Exactly solvable pieces for the spin-1/2 Heisenberg model on the breathing pyrochlore lattice, J = (1/3, 1)

Spins 1/2 sit on the infinite breathing pyrochlore lattice. Its 3D cell has four sites (A1 to A4), and A2(0,0,1) is A2 shifted by (0,0,1) cells. Each cell's twelve bonds form two symmetry classes:
class 1, J₁ = 1/3: A1–A2, A1–A3, A1–A4, A2–A3, A2–A4, A3–A4 (making tetrahedra)
class 2, J₂ = 1: A1–A2(0,0,1), A1–A3(0,−1,0), A1–A4(−1,0,0), A2–A3(0,−1,−1), A2–A4(−1,0,−1), A3–A4(−1,1,0) (making tetrahedra)
H = Σ J Sᵢ·Sⱼ counts each bond once, with ħ = 1. Bound the ground-state energy per site, e.

Decimal bounds are rounded outwards (lower ones down, upper ones up). Gaps and percentages come from the printed numbers.

Let cₖ be the mean of ⟨S·S⟩ over class k. The classes have 3/2 and 3/2 bonds per site, so e = (1/2)c₁ + (3/2)c₂. An operator inequality on a small piece, averaged over its symmetry copies, constrains c₁ and c₂ in any state. Minimizing e under such constraints gives a lower bound. A piece's sites are numbered as listed, and a sum of spins shares its letter with its quantum number.

Single bonds allow −3/4 ≤ c₁, c₂ ≤ 1/4, so e ≥ −3/2, with the optimum c = (−3/4, −3/4).

Stars.
(a) On the four-arm star {A1, A2, A2(0,0,1), A3(0,−1,0), A4(−1,0,0)}, K = S₂+S₃+S₄+S₅ and T = S₁+K give S₁·K = (1/2)T(T+1) − (1/2)K(K+1) − 3/8, with minimum −3/2 at (K, T) = (2, 3/2) (next −1 at (1, 1/2), then 0 at (0, 1/2)). Its bonds 1–2 (class 1) and 1–3, 1–4, 1–5 (class 2) give c₁ + 3c₂ ≥ −3/2, which the last optimum's −3 violates.
By (a), e = (1/2)(c₁ + 3c₂) ≥ −3/4, now at c = (−1/4, −5/12).

Simplices.
(b) On the triangle {A1, A2(0,0,1), A4(−1,0,0)}, T = S₁+S₂+S₃ gives S₁·S₂ + S₁·S₃ + S₂·S₃ = (1/2)T(T+1) − 9/8, with minimum −3/4 at T = 1/2 (next 3/4 at 3/2). Its three bonds of class 2 give 3c₂ ≥ −3/4, which the last optimum's −5/4 violates.
(c) The triangle {A1, A2, A4} has the levels of (b). Its three bonds of class 1 give 3c₁ ≥ −3/4, which the last optimum's −3/4 just meets.
By (b) and (c), e = (1/2)(3c₂) + (1/6)(3c₁) ≥ −3/8 − 1/8 = −1/2, now at c = (−1/4, −1/4).

Complete multipartite pieces.
(d) On the square {A1, A2, A3, A4} (opposite corners first), K = S₁+S₂, L = S₃+S₄ and T = K+L give K·L = (1/2)T(T+1) − (1/2)L(L+1) − (1/2)K(K+1), with minimum −2 at (K, L, T) = (1, 1, 0) (next −1 at (1, 1, 1)). Its four bonds of class 1 give 4c₁ ≥ −2, which the last optimum's −1 satisfies.
They gain nothing, as c = (−1/4, −1/4) still satisfies both inequalities kept for these pieces. The other is 4c₂ ≥ −2, from equal weights on the square {A1, A2(0,0,1), A3(0,−1,0), A4(−1,0,0)} (opposite corners first).

Pieces with weighted inner bonds.
(e) On the 7-site piece {A1, A2, A3, A4, A2(0,0,1), A3(0,−1,0), A4(−1,0,0)}, K = S₂+S₃+S₄, L = S₅+S₆+S₇, M = K+L and T = S₁+M give 3S₁·M + S₅·S₆ + S₅·S₇ + S₆·S₇ + S₂·S₃ + S₂·S₄ + S₃·S₄ = (3/2)T(T+1) − (3/2)M(M+1) + (1/2)L(L+1) + (1/2)K(K+1) − 27/8, with minimum −9/2 at (K, L, M, T) = (1/2, 1/2, 1, 1/2), (1/2, 3/2, 2, 3/2) and (3/2, 3/2, 3, 5/2) (next −3 at (1/2, 3/2, 1, 1/2) and (3/2, 3/2, 2, 3/2)), up to swapping like groups of sites. Its six class-1 and six class-2 bonds, counted with their weights, give 12c₁ + 12c₂ ≥ −9/2, which the last optimum's −6 violates.
By (b) and (e), e = (1/3)(3c₂) + (1/24)(12c₁ + 12c₂) ≥ −1/4 − 3/16 = −7/16, now at c = (−1/8, −1/4).

Trial states give upper bounds.
Put A3 and A4 down and A1 and A2 up in every cell. Then 4 of 6 and 4 of 6 bonds are antiparallel, so c = (−1/12, −1/12) and e ≤ −1/6 < −0.1666.
Or isolate the bonds {A1, A2(0,0,1)} and {A3, A4(−1,1,0)}, repeated in every cell. Rotation-averaged ground states make all other bonds vanish. So e ≤ (−2 × 3/4)/4 = −3/8 = −0.375.

Each row keeps the pieces above it, except in the last column. Gaps run from the exact fractions above to the −3/8 of the product of pieces, relative to its magnitude.
pieces added | inequalities kept for these pieces (the strongest for each left side) | e ≥ | gap | e ≥ from these and single bonds
single bonds | 4 | −1.5000 | 300% | −1.5000
stars | 7 | −0.7500 | 100% | −0.7500
simplices | 2 | −0.5000 | 33% | −0.5000
complete multipartite pieces | 2 | −0.5000 | 33% | −1.0000
pieces with weighted inner bonds | 28 | −0.4375 | 17% | −0.4375
The last column also rests on:
  6c₂ ≥ −3/2, from weights 2 (3–4) and 1 (1–3, 1–4, 2–3, 2–4) on the braced square {A1, A2(0,0,1), A3(0,−1,0), A4(−1,0,0)}
  for complete multipartite pieces, e = (1/8)(4c₁) + (3/8)(4c₂) ≥ −1/4 − 3/4 = −1
  for pieces with weighted inner bonds, e = (1/6)(6c₂) + (1/24)(12c₁ + 12c₂) ≥ −1/4 − 3/16 = −7/16
Of the inequalities kept in all rows together, 32 aren't printed above, as no bound in the table needs them.

So −0.4375 ≤ e ≤ −0.3750. The product of pieces, with c = (0, −1/4), leaves slack 0 in (b) and 3/2 in (e). Multiplied by 1/3 and 1/24, that is 0% and 100% of the gap of 1/16. With e ≤ −3/8, single bonds and the lettered inequalities force −0.188 ≤ c₁ ≤ 0.000; −0.250 ≤ c₂ ≤ −0.187.